Density-matrix conditions for a nine-site piece of the triangular lattice in the Hubbard model

The sites, with one orbital each, lie on a triangular grid:

 1   2       3
   4   5   6   7
 8       9

The 12 nearest-neighbour bonds are 1–2, 4–5–6–7, 1–4, 2–4, 2–5, 3–6, 3–7, 4–8, 5–9 and 6–9. The Hamiltonian is H = −t Σ hᵢⱼ + U Σ nᵢ↑nᵢ↓, where hᵢⱼ = Σσ (c†ᵢσ cⱼσ + h.c.) hops along a bond. Here t = −1 and U = 6, so energies are in units of |t|.

We bound E₀, the lowest energy of this finite lattice model with seven electrons and any spin, by minimizing ⟨H⟩ under conditions that every two-electron density matrix obeys. The dual solutions are verified in interval arithmetic.

Bounds are rounded outwards (lower ones down, upper ones up). Gaps, gains and their percentages come from the printed numbers.

The one-electron levels are −2, −1.481, −1.316, −1, −0.579, 0.311, 0.865, 2.170 and 3.030, so seven free electrons leave an open shell, with one in the orbital at −1. The best determinant found gives E₀ ≤ −5.724 and a Lanczos vector of spin 1/2 over 10,584 determinants gives E₀ ≤ −6.590, a correlation energy of 0.866.

Averaged over spin rotations and the symmetry (3↔7), the one- and two-electron density matrices have 1218 distinct entries, which fix ⟨H⟩ and are tied by ⟨Σnᵢ⟩ = 7 and ⟨c†c(Σnᵢ − 7)⟩ = 0. Condition D asks for ⟨A†A⟩ ≥ 0 for every combination A of products cc, which gives blocks of 45 singlet and 36 triplet pairs. Alone, it lets all 21 electron pairs take the ground state of two electrons with the one-body terms divided by 6. That energy is at least −0.5693 for a singlet and −0.5802 for a triplet, so E₀ ≥ 21×(−0.5802) = −12.1842. This puts 3.50 electrons in one orbital.

Q does the same for c†c†, and G for c†c less a constant, with 81 charge and 81 spin operators. T1 and T2 ask for ⟨A†A + AA†⟩ ≥ 0 with A made of ccc or of c†cc, in which three-electron terms cancel. Here their terms lie on at most two sites or on one of the 17 connected triples. Symmetry splits the blocks further.

conditions | largest block | seconds | E₀ ≥ | gap/correlation energy
DQ | 37 | 1.0 | −8.423 | 212%
DG | 65 | 1.4 | −7.283 | 80%
DQG | 65 | 2.0 | −7.139 | 63%
DQG + T1 | 86 | 2.7 | −7.012 | 49%
DQG + T2 terms within a bond | 71 | 2.0 | −7.104 | 59%
DQG + T2 terms on any two sites | 179 | 2.7 | −7.000 | 47%
DQG + T1 + T2 | 266 | 7.8 | −6.814 | 26%
DQG at Sᶻ = ½, without the spin average | 129 | 24 | −7.098 | 59%

The optima found violate the missing conditions by these lowest eigenvalues, for A with a unit vector of coefficients over distinct products of spin orbitals.

optimum | Q (singlet, triplet) | G (charge, spin) | T1 (spin ½, 3/2) | T2 (spin ½, 3/2)
D | −2.5, −0.75 | −8.8, −1.8 | −2.3, −0.69 | −7.5, −1.4
DQ | imposed | −0.37, −0.42 | −0.11, −0.055 | −0.47, −0.42
DG | −0.10, ≥ 0 | imposed | −0.10, ≥ 0 | −0.083, −0.040
DQG | imposed | imposed | −0.038, ≥ 0 | −0.068, −0.034
DQG + T1 | imposed | imposed | imposed | −0.038, −0.032

A most violated T2 operator at the DQG optimum has 3%, 76% and 21% of its weight on one, two and three sites. Of the 0.325 that T1 and T2 gain together, T1 alone brings 39% and T2 within bonds 11%. Taking one block out of DQG lowers its unrounded bound by 1.689 for D's singlets, 0.297 for G's spin block, 0.144 for Q's singlets, 0.061 for D's triplets and 0.031 for G's charge block, and by under 0.001 for Q's triplets. Some of the uncertified optimal moments compare with the symmetry-averaged trial state's as follows.

moment | DQ | DQG | all five | trial state
⟨n₁⟩ | 0.638 | 0.725 | 0.723 | 0.692
⟨n₂⟩ | 0.788 | 0.776 | 0.772 | 0.757
⟨n₃⟩ | 0.791 | 0.779 | 0.758 | 0.762
⟨n₄⟩ | 0.833 | 0.796 | 0.812 | 0.811
⟨n₅⟩ | 0.743 | 0.751 | 0.757 | 0.746
⟨n₁↑n₁↓⟩ | 0.001 | 0.006 | 0.009 | 0.008
⟨n₂↑n₂↓⟩ | 0.009 | 0.014 | 0.023 | 0.029
⟨n₃↑n₃↓⟩ | 0.003 | 0.005 | 0.007 | 0.006
⟨n₄↑n₄↓⟩ | 0.021 | 0.041 | 0.053 | 0.058
⟨n₅↑n₅↓⟩ | 0.007 | 0.018 | 0.025 | 0.022
⟨h₁₂⟩ | −0.727 | −0.676 | −0.650 | −0.677
⟨h₁₄⟩ | −0.713 | −0.717 | −0.673 | −0.651
⟨h₂₄⟩ | −0.546 | −0.468 | −0.555 | −0.613
⟨h₂₅⟩ | −0.914 | −0.696 | −0.684 | −0.675
⟨h₃₆⟩ | −0.760 | −0.680 | −0.721 | −0.760
⟨S₁·S₂⟩ | −0.117 | −0.061 | −0.043 | −0.019
⟨S₁·S₄⟩ | −0.149 | −0.106 | −0.079 | −0.050
⟨S₂·S₄⟩ | −0.053 | 0.028 | 0.014 | 0.014
⟨S₂·S₅⟩ | −0.348 | −0.135 | −0.129 | −0.146
natural occupation 3 | 1.677 | 1.377 | 1.380 | 1.436
natural occupation 4 | 1.108 | 1.096 | 1.029 | 1.000
natural occupation 5 | 0.268 | 0.619 | 0.628 | 0.550

As U varies, the first three rungs give these lower bounds.

U | best determinant | trial spin | E₀ ≤ | DQ | DG | DQG | last gap/correlation energy
−4 | −17.692 | 1/2 | −18.459 | −85.454 | −19.719 | −19.702 | 162%
1 | −9.228 | 1/2 | −9.342 | −9.616 | −9.370 | −9.366 | 21%
2 | −7.969 | 1/2 | −8.391 | −9.102 | −8.523 | −8.488 | 23%
4 | −6.437 | 1/2 | −7.211 | −8.632 | −7.660 | −7.551 | 44%
8 | −5.430 | 1/2 | −6.231 | −8.306 | −7.086 | −6.914 | 85%
16 | −5.207 | 1/2 | −5.671 | −8.112 | −6.798 | −6.557 | 191%